A one-dimensional cluster A₂BC with contact forces

The real line holds two bosons A of mass 1, one particle B of mass 4 and a fixed centre C. H = Σpᵢ²/2mᵢ + Σgᵢⱼδ(xᵢ − xⱼ) over six pairs (ħ = 1), where g(AA) = −4, g(AB) = −1, g(AC) = 0 and g(BC) = −2. Is A₂BC stable, and where is the bottom E of its spectrum?

Decimal bounds, including those on the margin of stability, are rounded outwards (lower ones down, upper ones up). Percentages come from the printed bounds.

A pair of reduced mass μ has the cusp exp(−κ|x|), with κ = −μg: κ(AA) = 4 × 1/2 = 2, κ(AB) = 1 × 4/5 = 4/5, κ(AC) = 0 × 1 = 0 and κ(BC) = 2 × 4 = 8. So A₂ is bound at −½ × 2 × 4 = −4, AB is bound at −½ × 4/5 × 1 = −2/5 and BC is bound at −½ × 8 × 2 = −8.

Share each particle's kinetic energy equally among its attractive pairs (two for A, three for B), which then have reduced masses μ(AA) = 1, μ(AB) = 12/7 and μ(BC) = 12. That gives E ≥ −Σμg²/2 = −236/7 ≥ −33.7143.

Barta: E is at least the least Hψ/ψ of any positive ψ. The product ψ of the six cusps cancels every δ, and decays in each gap at the rate a = Σκ of the pairs spanning it. With vᵢ = −∂ᵢ ln ψ/mᵢ, the six orderings up to reflection have
ordering | a | v | Hψ/ψ = −Σ½mv² | probability
AABC | 14/5, 8/5, 8 | −14/5, 6/5, −8/5, 0 | −98/25 − 18/25 − 128/25 = −244/25 | 7/18
AACB | 14/5, 8/5, 48/5 | −14/5, 6/5, 0, 12/5 | −98/25 − 18/25 − 288/25 = −404/25 | 35/108
ABAC | 14/5, 54/5, 8 | −14/5, −2, 14/5, 0 | −98/25 − 8 − 98/25 = −396/25 | 14/243
ABCA | 14/5, 54/5, 14/5 | −14/5, −2, 0, 14/5 | −98/25 − 8 − 98/25 = −396/25 | 40/243
ACAB | 14/5, 54/5, 48/5 | −14/5, 0, 6/5, 12/5 | −98/25 − 18/25 − 288/25 = −404/25 | 35/729
BAAC | 48/5, 54/5, 8 | −12/5, −6/5, 14/5, 0 | −288/25 − 18/25 − 98/25 = −404/25 | 49/2916
The least value, in AACB, ACAB and BAAC, proves E ≥ −404/25 = −16.1600. The probabilities go as 1/Πa, and averaging gives E ≤ −68/5 = −13.6000.

The v need not be a gradient. Squaring ∂ᵢ + mᵢvᵢ proves E ≥ −max Σ½mv² whenever the separation speeds of two neighbours, before and after their exchange, add up to at least −2g: 8 for AA, 2 for AB, 0 for AC and 4 for BC. The centre C keeps v = 0. The optimum rounds to this, with v reversed and negated in mirror images.
ordering | v | Σ½mv²
AABC | −3.69, 0.31, −1.91, 0 | 14.1523
AACB | −3.17, 0.83, 0, 2.09 | 14.1051
ABAC | −2.99, −1.85, 2.37, 0 | 14.1235
ABCA | −2.57, −2, 0, 2.37 | 14.1109
ACAB | −2.66, 0, 0.83, 2.26 | 14.09745
BAAC | −2.2, −1.34, 2.66, 0 | 14.1156
In AACB, for instance, AA has 2 × 4 = 8, AC has −0.83 + 0.83 = 0 with ACAB and CB has 2.09 + 1.91 = 4 with AABC. Hence E ≥ −14.1523.

For an upper bound, let the rate in a gap depend freely on the two groups that it separates: a = 3 for A–ABC, 9.1 for B–A₂C, 9.1 for C–A₂B, 2.3 for A₂–BC and 10.8 for AB–AC.
ordering | probability, rounded to sum to 1 | v | Σ½mv² | contacts Σga
AABC | 0.3183 | −3, 0.7, −1.7, 0 | 10.53 | −12 − 2.3 − 18.2 = −32.5
AACB | 0.3183 | −3, 0.7, 0, 2.275 | 15.10 | −12 − 18.2 = −30.2
ABAC | 0.0678 | −3, −1.95, 1.7, 0 | 13.55 | −3 − 10.8 = −13.8
ABCA | 0.2055 | −3, −1.95, 0, 3 | 16.61 | −3 − 21.6 = −24.6
ACAB | 0.0678 | −3, 0, 1.7, 2.275 | 16.30 | −9.1
BAAC | 0.0223 | −2.275, −1.7, 1.7, 0 | 13.24 | −9.1 − 43.2 = −52.3
The unrounded entries give E ≤ −13.8461, and sums of 3, 8 and 24 such functions, with identical particles told apart and then symmetrized, give −13.9022, −13.9580 and −13.9909 (1.5 s).

Against E ≤ −13.9909, relative gaps are 141% for shared kinetic energy, 16% for Barta and 0.92% for the unrounded v, whose bound is −14.1192 (20 ms). Uncertified, the optimum's multipliers (and the trial state) give probability 0.316 (0.319) to AACB, 0.241 (0.278) to AABC and 0.263 (0.241) to ABCA, the trial state's three likeliest orderings, while ⟨δ⟩ is 2.16 (2.14) for AA, 1.72 (1.62) for AB, 1.56 (1.56) for AC and 8.08 (8.08) for BC.

The same bound on the fragments gives thresholds of −12 for A₂ + BC, at least −8.4930 for A + ABC, at least −5.7232 for C + A₂B, at least −4.0001 for B + A₂C and −2/5 for AB + AC. So A₂BC is stable, by at least 1.9909 and at most 2.1192, against A₂ + BC.